A ground-state bootstrap for a spin-½ chain with XYY, YYZ and XX terms

Each site n ∈ ℤ has a spin ½, with Pauli matrices Xₙ, Yₙ, Zₙ, and

H = Σₙ [−XₙYₙ₊₁Yₙ₊₂ + YₙYₙ₊₁Zₙ₊₂ + XₙXₙ₊₁].

Without a trial state, bound ⟨XₙXₙ₊₁⟩ and the energy per site, e, in every translation-invariant ground state.

Bounds are rounded outwards (lower ones down, upper ones up). Widths and percentages come from the printed bounds.

A ground state is stationary and no local operator A can lower its energy, so ⟨[H, A]⟩ = 0 and ⟨A†[H, A]⟩ ≥ 0. Here

[H, Xₙ] = 2i(Xₙ₋₂Yₙ₋₁Zₙ + Yₙ₋₂Yₙ₋₁Yₙ + Xₙ₋₁ZₙYₙ₊₁ − Yₙ₋₁ZₙZₙ₊₁ − ZₙYₙ₊₁Zₙ₊₂),
[H, Yₙ] = 2i(Xₙ₋₁Zₙ + ZₙXₙ₊₁ − Yₙ₋₂Yₙ₋₁Xₙ − ZₙYₙ₊₁Yₙ₊₂),
[H, Zₙ] = 2i(−Xₙ₋₁Yₙ − YₙXₙ₊₁ − Xₙ₋₂Yₙ₋₁Xₙ − Xₙ₋₁XₙYₙ₊₁ + Yₙ₋₁XₙZₙ₊₁ + XₙYₙ₊₁Zₙ₊₂ + YₙYₙ₊₁Yₙ₊₂).

A semidefinite program over locally translation-invariant density matrices on four spins gives only ⟨XₙXₙ₊₁⟩ ≥ −1. Each line adds one equation, or the real part of one inequality, rescaled and with its strings translated to the origin. It was picked for its gain and brevity, from up to 12 violated ones tried at that step. Its value at the previous optimum and the program's new bound follow. Any last steps that gained almost nothing are left out.
- A = Y₁Z₂: ⟨X₁Z₂ − X₁X₃ + X₁Z₂Z₃ − Y₁Y₂X₃ + Y₁X₂Y₃Z₄ − Y₁Y₂X₃Z₄ + Y₁Y₂Y₃Y₄⟩ = 0 (was −1.00), and still ⟨XₙXₙ₊₁⟩ ≥ −1.
- A = Y₁X₂: ⟨Z₁ − Z₁Z₂ + X₁Z₃ + Y₁Y₃ + X₁Z₂X₃ − Y₁Y₂X₃X₄ − Y₁Z₂Y₃Z₄⟩ = 0 (was 1.00), and now ⟨XₙXₙ₊₁⟩ ≥ −0.937.
- A = Y₁: ⟨X₁Z₂ + Z₁X₂ − Y₁Y₂X₃ − Z₁Y₂Y₃⟩ = 0 (was 0.40), and now ⟨XₙXₙ₊₁⟩ ≥ −0.918.
- A = Z₁Y₂: ⟨X₁X₂ − X₁Z₃ − Y₁Y₃ + X₁Y₂Y₃ − Z₁Z₂X₃ + X₁Y₂X₃Y₄ + Z₁Z₂Y₃Y₄⟩ = 0 (was −0.31), and now ⟨XₙXₙ₊₁⟩ ≥ −0.900.

Starting afresh from ⟨XₙXₙ₊₁⟩ ≤ 1:
- A = Y₁ − iZ₁X₂: ⟨2X₁X₂ + X₁X₃ − X₁Y₂Y₃ + Y₁Y₂Z₃⟩ ≤ −1 (was 3.00), and now ⟨XₙXₙ₊₁⟩ ≤ 0.238.
- A = Z₁Y₂: ⟨X₁X₂ − X₁Z₃ − Y₁Y₃ + X₁Y₂Y₃ − Z₁Z₂X₃ + X₁Y₂X₃Y₄ + Z₁Z₂Y₃Y₄⟩ = 0 (was 0.65), and now ⟨XₙXₙ₊₁⟩ ≤ 0.225.
- A = Y₁X₂: ⟨Z₁ − Z₁Z₂ + X₁Z₃ + Y₁Y₃ + X₁Z₂X₃ − Y₁Y₂X₃X₄ − Y₁Z₂Y₃Z₄⟩ = 0 (was 0.37), and now ⟨XₙXₙ₊₁⟩ ≤ 0.215.

Starting afresh from e ≤ 1.684:
- A = Y₂ − 3iX₁Z₂: ⟨10X₁X₂ + 3X₁X₃ − 14X₁Y₂Y₃ + 14Y₁Y₂Z₃ + 3Y₁Z₂Y₃ − 3X₁Y₃Y₄⟩ ≤ −3 (was 24.40), and now e ≤ 0.148.
- A = Y₁Y₂ + 2Z₁Z₂: ⟨5X₁X₂ − 4X₁X₃ − 5X₁Y₂Y₃ + 5Y₁Y₂Z₃ − 2Y₁Z₂Y₃ + 2X₁Y₃Y₄⟩ ≤ 0 (was 4.58), and now e ≤ 0.069.
- A = Y₁ − iZ₁X₂: ⟨2X₁X₂ + X₁X₃ − X₁Y₂Y₃ + Y₁Y₂Z₃⟩ ≤ −1 (was 1.32), and now e ≤ −0.246.

The state may be averaged over complex conjugation and over the Pauli strings that commute with H, which settles many equations. With the remaining ones that fit the window (for single strings A within it), and the inequalities of all A on k adjacent spins, the bounds are as follows. Widths are those of e, relative to the estimate |e| ≈ 1.44874 from the trial state below.

spins | k | equations | ⟨XₙXₙ₊₁⟩ | e | width / |e| | time
3 | 1 | 1 | −1 to 0.663 | −2.250 to 0.001 | 155% | 0.05 s
4 | 2 | 5 | −0.892 to 0.165 | −1.711 to −0.439 | 88% | 0.1 s
5 | 3 | 22 | −0.796 to −0.067 | −1.574 to −0.857 | 49% | 2 s
6 | 3 | 92 | −0.763 to −0.121 | −1.574 to −0.875 | 48% | 23 s

A matrix-product state of bond dimension 32 has ⟨XₙXₙ₊₁⟩ = −0.6880 and proves e ≤ −1.44874. On five spins:

conditions | ⟨XₙXₙ₊₁⟩
equations only | −0.829 to 0.840
equations, k = 1 | −0.829 to 0.405
equations, k = 2 | −0.826 to 0.057
equations, k = 3 | −0.796 to −0.067
e ≤ −1.44874 only | −0.893 to −0.392
equations, k = 3, e ≤ −1.44874 | −0.787 to −0.449

The interval from commutators, of width 0.729, is 1.5 times wider than the one from the trial energy, of width 0.501. On five spins positivity alone gives e ≥ −1.574, and commutators add nothing to these digits. Without a trial state, the best bounds are −0.763 ≤ ⟨XₙXₙ₊₁⟩ ≤ −0.121 and −1.574 ≤ e ≤ −0.875. They come from the first table's row for six spins. The programs' certificates are not printed.